Two qubits with Heisenberg exchange, and two modes with transverse and anisotropic coupling

With Pauli matrices X, Y, Z and untruncated oscillators a and b, in units of a's quantum,
H = 0.5(Z₁ + Z₂) + 0.5(X₁X₂ + Y₁Y₂ + Z₁Z₂) + a†a + 0.5b†b + 0.6X₁(a + a†) + [(0.4(X₁ − X₂) − 0.2i(Y₁ − Y₂))b† + h.c.].
Bound the ground energy E from below, by sums of squares and by constraints on the ground state's moments.

Bounds are rounded outwards (lower ones down, upper ones up). Gaps and percentages come from the printed numbers, unless stated otherwise.

H is real and commutes with Z₁Z₂(−1)^(a†a + b†b). A Ritz state with up to 16 quanta gives E ≤ −2.4142992, which is S ≈ 0.914 below the uncoupled level at −1.500. Dropping the squares A†A with A = 0.6X₁ + a and 0.5A†A with A = 0.8(X₁ − X₂) − 0.4i(Y₁ − Y₂) + b leaves −1.16 + 0.18(Z₁ + Z₂) + 1.14X₁X₂ + 0.66Y₁Y₂ + 0.5Z₁Z₂, so E ≥ −3.4600, a gap of 1.1 S.

Any other squares A†A may be dropped too, if what remains acts on the qubits alone. Letting A combine a, a†, b, b† and qubit operators of the same symmetry gives −2.6207, closing 80% of that gap. Further terms in A, the best pair first, with the runners-up in brackets:
Z₁Z₂b and Z₁Z₂b†: −2.4829, 93% closed (in their place, the pair with Y₁Y₂b would reach about −2.4895 and that with Z₁b −2.5451).
Y₁Y₂a and Y₁Y₂a†: −2.4792, 94% closed (in their place, the pair with Z₁Z₂a would reach about −2.4797 and that with Z₂a −2.4810).

Pruned and rounded, such a certificate is H = R + Σ Qᵢⱼvᵢ†vⱼ, with Q positive semidefinite and given by its lower triangle:
v = (X₁, iY₁, iY₁Z₂, Z₁X₂, iZ₁Y₂, a, b, b†, Z₁Z₂b, Z₁Z₂b†),
Q = [1.028; −0.151, 0.243; −0.116, 0.002, 0.028; −0.073, 0.214, 0.002, 0.239; 0.391, −0.072, −0.105, −0.149, 0.602; 0.6, 0, 0, 0, 0, 1; 0.265, −0.138, −0.027, −0.068, 0.045, 0, 0.166; 0.072, 0.062, −0.021, 0.068, 0.045, 0, 0, 0.04; −0.083, 0.054, 0.039, 0.14, −0.341, 0, 0.038, 0.007, 0.254; −0.089, −0.054, 0.024, −0.06, −0.059, 0, −0.007, −0.038, 0, 0.04].
Expanding reproduces H's terms with oscillators, for example:
X₁a: 0.6
X₁b: 0.265 + 0.072 + 0.039 + 0.024 = 0.4
iY₁b: 0.138 + 0.062 = 0.2
X₂b: −0.341 − 0.059 = −0.4
iY₂b: −0.14 − 0.06 = −0.2
a†a: 1
b†b: 0.166 + 0.04 + 0.254 + 0.04 = 0.5
X₁Z₂b: 0.054 − 0.054 = 0
iY₁Z₂b: 0.083 − 0.089 + 0.027 − 0.021 = 0
Z₁X₂b: −0.068 + 0.068 = 0
What remains is R = −2.22 + 0.198(Z₁ + Z₂) + 0.282(X₁X₂ − Y₁Y₂) + 0.344Z₁Z₂, whose lowest eigenvalue gives E ≥ −2.566. This short version closes 85% of the first gap.

Allowing every A that is linear in the oscillators is the same as minimizing ⟨H⟩ over moments of degree 2 with all ⟨A†A⟩ ≥ 0, and gives −2.4767. An eigenstate also has ⟨[H, O]⟩ = 0, which that optimum violates. Of the most violated cases, these four gain most, with shares from unrounded bounds:
[H, X₂b] = 0.4 + 0.2Z₂ − 0.4X₁X₂ + 0.2iY₁X₂ − 0.5X₂b + iY₂b − i(Y₁Z₂b − Z₁Y₂b) − 0.4(Z₂b² − Z₂b†b) has the mean −0.17. Imposed alone, it closes 48% of what is left.
[H, X₁b] = −0.4 − 0.2Z₁ + 0.4X₁X₂ − 0.2iX₁Y₂ − 0.5X₁b + iY₁b + i(Y₁Z₂b − Z₁Y₂b) + 0.4(Z₁b² − Z₁b†b) has the mean 0.16. Imposed alone, it closes 45% of what is left.
[H, X₂a] = −0.6X₁X₂ − X₂a + iY₂a − i(Y₁Z₂a − Z₁Y₂a) − 0.4(Z₂ab − Z₂b†a) has the mean −0.066. Imposed alone, it closes 3.2% of what is left.
[H, X₁a] = −0.6 − X₁a + iY₁a + i(Y₁Z₂a − Z₁Y₂a) + 0.4(Z₁ab − Z₁b†a) has the mean 0.063. Imposed alone, it closes 3.0% of what is left.
A ground state has ⟨O†[H, O]⟩ ≥ 0 as well, since O cannot lower its energy. The cases that limit the fourth moments are
O = a²: ⟨1.2X₁a†²a + 2a†²a²⟩ ≤ 0.
O = ab: ⟨0.4(X₁a†b†a − X₂a†b†a) − 0.2i(Y₁a†b†a − Y₂a†b†a) + 0.6X₁a†b†b + 1.5a†b†ab⟩ ≤ 0.
O = b²: ⟨0.8(X₁b†²b − X₂b†²b) − 0.4i(Y₁b†²b − Y₂b†²b) + b†²b²⟩ ≤ 0.

In the table O runs over the products whose commutator fits the degree, and ⟨Oᵢ†[H, Oⱼ]⟩ is a positive matrix.
constraints | moments | lower bound | gap/S | time
degree 2: squares | 65 | −2.4767 | 0.068 | 20 ms
and [H, O] | 65 | −2.4204 | 0.0067 | 20 ms
and O†[H, O] | 65 | −2.4204 | 0.0067 | 50 ms
degree 4: squares alone | 291 | −2.4767 | 0.068 | 0.3 s
and O†[H, O] for O = a², ab, b² | 291 | −2.4290 | 0.016 | 0.2 s
and [H, O] | 291 | −2.4161 | 0.0020 | 0.2 s
and O†[H, O] | 291 | −2.4143006 | 1.5e-6 | 0.8 s
Squares of degree 4 alone gain nothing, as their quartic terms cannot cancel. The solver's residuals are bounded with the ground state's ‖aᵏψ‖ ≤ 0.6ᵏ and ‖bᵏψ‖ ≤ 2.4ᵏ, which follow from taking those powers for O. Maximizing ⟨H⟩ under the last row's constraints gives E ≤ −2.4111 with no trial state.

With ⟨H⟩ held below the Ritz bound, the sixth row encloses these moments of the equal mixture of ground states:
moment | first row's optimum (uncertified) | proved
⟨Z₁⟩ | −0.132 | [−0.136, −0.131]
⟨Z₂⟩ | −0.197 | [−0.190, −0.185]
⟨X₁X₂⟩ | −0.954 | [−0.957, −0.954]
⟨Y₁Y₂⟩ | −0.377 | [−0.37, −0.33]
⟨Z₁Z₂⟩ | −0.333 | [−0.32, −0.29]
⟨X₁a⟩ | −0.521 | [−0.53, −0.50]
⟨X₁b⟩ | −1.321 | [−1.36, −1.28]
⟨iY₁b⟩ | −0.050 | [−0.050, −0.039]
⟨X₂b⟩ | 1.307 | [1.26, 1.34]